Masses 1, 5, 10 and 10 with charges 1, 3, 2 and 3 in a 3D trap, at coupling 0.2

In the 3D continuum (ħ = 1), with no exchange symmetry imposed,
H = p₁²/2 + p₂²/10 + p₃²/20 + p₄²/20 + r₁²/2 + 3r₂²/2 + r₃² + 3r₄²/2 + 0.6/r₁₂ + 0.4/r₁₃ + 0.6/r₁₄ + 1.2/r₂₃ + 1.8/r₂₄ + 1.2/r₃₄.
Bound the lowest energy E.

Final and intermediate bounds are rounded outwards (lower ones down, upper ones up), with their coefficients rounded in the safe direction. Gaps come from the printed bounds.

1. No repulsion. Dropping the positive repulsion leaves independent oscillators, so E ≥ (3/2)(1 + √15/5 + √5/5 + √30/10) ≥ 4.154.

2. Tangents. By convexity in r², g/r ≥ 3g/(2d) − gr²/(2d³):
d = 1.6: 0.6/r₁₂ ≥ 0.5625 − 0.147r₁₂²/2
d = 1.6: 0.4/r₁₃ ≥ 0.375 − 0.098r₁₃²/2
d = 1.6: 0.6/r₁₄ ≥ 0.5625 − 0.147r₁₄²/2
d = 1.3: 1.2/r₂₃ ≥ 1.3846 − 0.547r₂₃²/2
d = 1.3: 1.8/r₂₄ ≥ 2.0769 − 0.820r₂₄²/2
d = 1.2: 1.2/r₃₄ ≥ 1.5 − 0.695r₃₄²/2
The potential is then at least 6.4615 + Σ Kᵢⱼrᵢ·rⱼ/2, with K = [0.608, 0.147, 0.098, 0.147; 0.147, 1.486, 0.547, 0.82; 0.098, 0.547, 0.66, 0.695; 0.147, 0.82, 0.695, 1.338].

3. A sum of squares. For symmetric B and the mass matrix M, Σ ‖(∇ⱼ + (Br)ⱼ)ψ‖²/(2mⱼ) ≥ 0 says that the kinetic energy plus r·BM⁻¹Br/2 is at least (3/2)Σ Bᵢᵢ/mᵢ. B = [0.77, 0.1, 0.07, 0.11; 0.1, 2.6, 0.61, 0.88; 0.07, 0.61, 2.13, 1.08; 0.11, 0.88, 1.08, 3.23] leaves
K − BM⁻¹B = [0.0114, 0.00405, 0.00511, 0.00161; 0.00405, 0.00935, −0.00217, 0.00128; 0.00511, −0.00217, 0.01035, 0.00106; 0.00161, 0.00128, 0.00106, 0.01109],
which is diagonally dominant, hence nonnegative. Dropping it, E ≥ 6.4615 + (3/2)(0.77 + 2.6/5 + 2.13/10 + 3.23/10) ≥ 9.200.

4. A Gaussian trial state. In exp(−r·Cr/20), ⟨pᵢ²⟩ = 0.15Cᵢᵢ, and each Cartesian component has the covariance 5C⁻¹. A component of rᵢⱼ has the variance σ² = 5(C⁻¹ᵢᵢ + C⁻¹ⱼⱼ − 2C⁻¹ᵢⱼ), and ⟨1/rᵢⱼ⟩ = √(2/π)/σ. Take C = [7, 1, 1, 1; 1, 24, 7, 11; 1, 7, 21, 9; 1, 11, 9, 30], whose leading minors are 7, 167, 3154, 73090, with C⁻¹ = [10551, −270, −349, −148; −270, 3810, −760, −1160; −349, −760, 4161, −958; −148, −1160, −958, 3154]/73090.
Kinetic energy: 0.075(7 + 24/5 + 21/10 + 30/10) = 1.2675
Trap: (15/2)(10551 + 3·3810 + 2·4161 + 3·3154)/73090 ≤ 4.0805
Repulsion: √(29236/π)·(0.6/√14901 + 0.4/√15410 + 0.6/√14001 + 1.2/√9491 + 1.8/√9284 + 1.2/√9231) ≤ 5.4695
So E ≤ 1.2675 + 4.0805 + 5.4695 ≤ 10.818.

Result: 9.200 ≤ E ≤ 10.818. The gap is 24.3% of the trial energy's rise above step 1, 6.664.

Second case. With no exchange symmetry imposed,
H = p₁²/2 + p₂²/10 + p₃²/20 + p₄²/20 + r₁²/2 + 3r₂²/2 + r₃² + 3r₄²/2 + 1.5/r₁₂ + 1/r₁₃ + 1.5/r₁₄ + 3/r₂₃ + 4.5/r₂₄ + 3/r₃₄.

1. No repulsion. Dropping the positive repulsion leaves independent oscillators, so E ≥ (3/2)(1 + √15/5 + √5/5 + √30/10) ≥ 4.15.

2. Tangents. By convexity in r², g/r ≥ 3g/(2d) − gr²/(2d³):
d = 2: 1.5/r₁₂ ≥ 1.125 − 0.188r₁₂²/2
d = 2: 1/r₁₃ ≥ 0.75 − 0.125r₁₃²/2
d = 2: 1.5/r₁₄ ≥ 1.125 − 0.188r₁₄²/2
d = 1.7: 3/r₂₃ ≥ 2.647 − 0.611r₂₃²/2
d = 1.7: 4.5/r₂₄ ≥ 3.970 − 0.916r₂₄²/2
d = 1.7: 3/r₃₄ ≥ 2.647 − 0.611r₃₄²/2
The potential is then at least 12.264 + Σ Kᵢⱼrᵢ·rⱼ/2, with K = [0.499, 0.188, 0.125, 0.188; 0.188, 1.285, 0.611, 0.916; 0.125, 0.611, 0.653, 0.611; 0.188, 0.916, 0.611, 1.285].

3. A sum of squares. B = [0.69, 0.14, 0.1, 0.15; 0.14, 2.32, 0.75, 1.08; 0.1, 0.75, 2.12, 0.84; 0.15, 1.08, 0.84, 3.08] leaves
K − BM⁻¹B = [0.01573, 0.00274, 0.0012, −0.00034; 0.00274, 0.01603, −0.00072, −0.00176; 0.0012, −0.00072, 0.0105, −0.0028; −0.00034, −0.00176, −0.0028, 0.01002],
which is diagonally dominant, hence nonnegative. Dropping it, E ≥ 12.264 + (3/2)(0.69 + 2.32/5 + 2.12/10 + 3.08/10) ≥ 14.77.

4. A Gaussian trial state. Take C = [8, 1, 0, 2; 1, 21, 10, 14; 0, 10, 17, 10; 2, 14, 10, 24], whose leading minors are 8, 167, 2039, 27504, with C⁻¹ = [3536, −32, 240, −376; −32, 2396, −780, −1070; 240, −780, 2412, −570; −376, −1070, −570, 2039]/27504.
Kinetic energy: 0.075(8 + 21/5 + 17/10 + 24/10) ≤ 1.223
Trap: (15/2)(3536 + 3·2396 + 2·2412 + 3·2039)/27504 ≤ 5.908
Repulsion: √(11001.6/π)·(1.5/√5996 + 1/√5468 + 1.5/√6327 + 3/√6368 + 4.5/√6575 + 3/√5591) ≤ 10.946
So E ≤ 1.223 + 5.908 + 10.946 ≤ 18.08.

Result: 14.77 ≤ E ≤ 18.08. The gap is 23.8% of the trial energy's rise above step 1, 13.93.

Third case. With no exchange symmetry imposed,
H = p₁²/2 + p₂²/10 + p₃²/20 + p₄²/20 + r₁²/2 + 3r₂²/2 + r₃² + 3r₄²/2 + 3/r₁₂ + 2/r₁₃ + 3/r₁₄ + 6/r₂₃ + 9/r₂₄ + 6/r₃₄.

1. No repulsion. As in the last case.

2. Tangents. By convexity in r², g/r ≥ 3g/(2d) − gr²/(2d³):
d = 2.25: 3/r₁₂ ≥ 2 − 0.264r₁₂²/2
d = 2.3: 2/r₁₃ ≥ 1.304 − 0.165r₁₃²/2
d = 2.22: 3/r₁₄ ≥ 2.027 − 0.275r₁₄²/2
d = 2.1: 6/r₂₃ ≥ 4.285 − 0.648r₂₃²/2
d = 2.1: 9/r₂₄ ≥ 6.428 − 0.972r₂₄²/2
d = 2.1: 6/r₃₄ ≥ 4.285 − 0.648r₃₄²/2
The potential is then at least 20.329 + Σ Kᵢⱼrᵢ·rⱼ/2, with K = [0.296, 0.264, 0.165, 0.275; 0.264, 1.116, 0.648, 0.972; 0.165, 0.648, 0.539, 0.648; 0.275, 0.972, 0.648, 1.105].

3. A sum of squares. B = [0.51, 0.24, 0.15, 0.26; 0.24, 2.01, 0.87, 1.27; 0.15, 0.87, 1.63, 0.95; 0.26, 1.27, 0.95, 2.47] leaves
K − BM⁻¹B = [0.01537, −0.00095, −0.00241, 0.00297; −0.00095, 0.0134, −0.0002, 0.00272; −0.00241, −0.0002, 0.00918, −0.00148; 0.00297, 0.00272, −0.00148, 0.01448],
which is diagonally dominant, hence nonnegative. Dropping it, E ≥ 20.329 + (3/2)(0.51 + 2.01/5 + 1.63/10 + 2.47/10) ≥ 22.31.

4. A Gaussian trial state. Take C = [6, 2, 1, 2; 2, 20, 10, 14; 1, 10, 16, 9; 2, 14, 9, 24], whose leading minors are 6, 116, 1276, 17576, with C⁻¹ = [3044, −224, 24, −132; −224, 1766, −660, −764; 24, −660, 1640, −232; −132, −764, −232, 1276]/17576.
Kinetic energy: 0.075(6 + 20/5 + 16/10 + 24/10) = 1.05
Trap: (15/2)(3044 + 3·1766 + 2·1640 + 3·1276)/17576 ≤ 6.593
Repulsion: √(7030.4/π)·(3/√5258 + 2/√4636 + 3/√4584 + 6/√4726 + 9/√4570 + 6/√3380) ≤ 20.752
So E ≤ 1.05 + 6.593 + 20.752 ≤ 28.40.

Result: 22.31 ≤ E ≤ 28.40. The gap is 25.1% of the trial energy's rise above step 1, 24.25.